Can H₄³⁺ as a centred triangle hold together at any size?

Nucleus 1 (charge 1) is at (0,0,0); nuclei 2–4 (charge 1) are at height z = 0, a from the z axis, at azimuths 0°, 120° and 240°. They are held fixed. An electron in ℝ³, at distances r₁, …, r₄ from them, has H = −½Δ − 1/r₁ − 1/r₂ − 1/r₃ − 1/r₄ in atomic units. Does its ground energy E(a), plus the nuclear repulsion, ever fall below hydrogen's −0.5? If the charges are multiplied by t, below which t* does some size fall under the scaled atom's −0.5t²?

Bounds are rounded outwards (lower ones down, upper ones up), with coefficients of −1/a² rounded up and sizes after "up to" rounded down. The gap comes from the printed bounds.

The point group D₃h makes the sites within {2–4} equivalent. The repulsion is u/a with u = 3/1 + 3/1.73, which with exact distances is between 4.73 and 4.74. So H₄³⁺ can be bound only where B = a(−0.5 − E) exceeds u.

Large a. For any vector field F, ‖∇ψ + Fψ‖² ≥ 0 shows that E is above the least value of W = potential + ½div F − ½F². Take F radial, of size Z(1 − r²/(0.5a)²), within 0.5a of each nucleus Z, and zero elsewhere. There the other charges Z′, at distances xa, attract by at most Φ/a + Gr/a², with Φ = Σ Z′/x and G = Σ Z′/(x(x − 0.5)). So W ≥ −Z²/2 − Φ/a − Gr/a² + (Z²r²/2 − 2Zr)/(0.5a)². Minimizing over r leaves −Z²/2 − Φ/a − (2 + 0.25G/Z)²/(0.5a²). Outside, W is harmonic, and it jumps up on leaving a sphere, so it is no lower. With exact distances and Φ and G rounded up, E is above the least of these:
site 1: Φ = 3/1 ≈ 3 and G = 3/(1×0.5) ≈ 6, giving −0.5 − 3/a − 24.5/a²;
site 2: Φ = 1/1 + 2/1.73 ≈ 2.16 and G = 1/(1×0.5) + 2/(1.73×1.23) ≈ 2.94, giving −0.5 − 2.16/a − 15/a².

Small a. E rises with a (Lieb–Simon) from the united atom's −8, so B ≤ u up to a = 4.73/7.5 ≥ 0.63. Birman–Schwinger floors carry that on. They keep 12 shells of Sturmians a site, and overstate the attraction by giving all later shells the next one's strength, 1/13:
E(0.63) ≥ −4.07 covers a ≤ 4.73/3.57, so up to 1.3.
E(1.3) ≥ −2.66 covers a ≤ 4.73/2.16, so up to 2.1.
E(2.1) ≥ −1.94 covers a ≤ 4.73/1.44, so up to 3.2.
E(3.2) ≥ −1.46 covers a ≤ 4.73/0.96, so up to 4.9.
E(4.9) ≥ −1.13 covers a ≤ 4.73/0.63, so up to 7.5.
E(7.5) ≥ −0.919 covers a ≤ 4.73/0.419, so up to 11.
E(11) ≥ −0.813 covers a ≤ 4.73/0.313, so up to 15.
From 15 on, the large-a formula gives B ≤ 4.64 ≤ 4.73. So no size of this H₄³⁺ is bound. With 1, 2, 3, 4, 6 and 8 shells the steps only get to 1.6, 3, 4.5, 5.9, 8.9 and 11. It takes 7 steps with 12 shells (0.8 s) and 7 steps with 16 shells (3.8 s).

Charges times t, at size a/t, have t² times the energy and t³ times the repulsion, so t* = sup B/u. (Below it the cluster beats one atom and bare nuclei, though it may still break up in other ways.) The floors below use 19 shells, or where starred Neumann bracketing with a sphere around each nucleus. Between rows E rises, and a²E lies above its chord, being a minimum of functions linear in a. That gives a ceiling on B throughout the stretch from the row before. The last column, from Gaussians, is uncertified.
a | E ≥ | B ≤ | B ≤, throughout | B ≈
0.5 | −4.567 | 2.04 | 2.29 | 2.03
1 | −3.132 | 2.64 | 2.64 | 2.63
1.5 | −2.423 | 2.89 | 2.89 | 2.88
2 | −2.000 | 3.00 | 3.00 | 3.00
2.5 | −1.719 | 3.05 | 3.05 | 3.04
3 | −1.520 | 3.06 | 3.07 | 3.06
4 | −1.262 | 3.05 | 3.09 | 3.04
5 | −1.106 | 3.03 | 3.07 | 3.02
6 | −1.005 | 3.03 | 3.06 | 3.01
8 | −0.8810 | 3.05 | 3.12 | 3.00
10 | −0.8093 | 3.10 | 3.13 | 3.00
12 | −0.7633 | 3.16 | 3.18 | 3.00
15 | −0.7202 | 3.31 | 3.34 | 3.00
20 | −0.6834 | 3.67 | 3.73 | 3.00
25 | −0.6571* | 3.93 | 3.98 | 3.00
Beyond 25, the large-a formula gives B ≤ 3.98. At a = 3 a Sturmian trial function has E ≤ −1.517, so B reaches 3.05. The ceiling 3.98 comes from 20 ≤ a ≤ 25, where B is really about 3.00, so most of the slack there is in the floors. So 3.05/4.74 ≤ t* ≤ 3.98/4.73, or t* is in [0.643, 0.842], a gap of 31% of the lower end.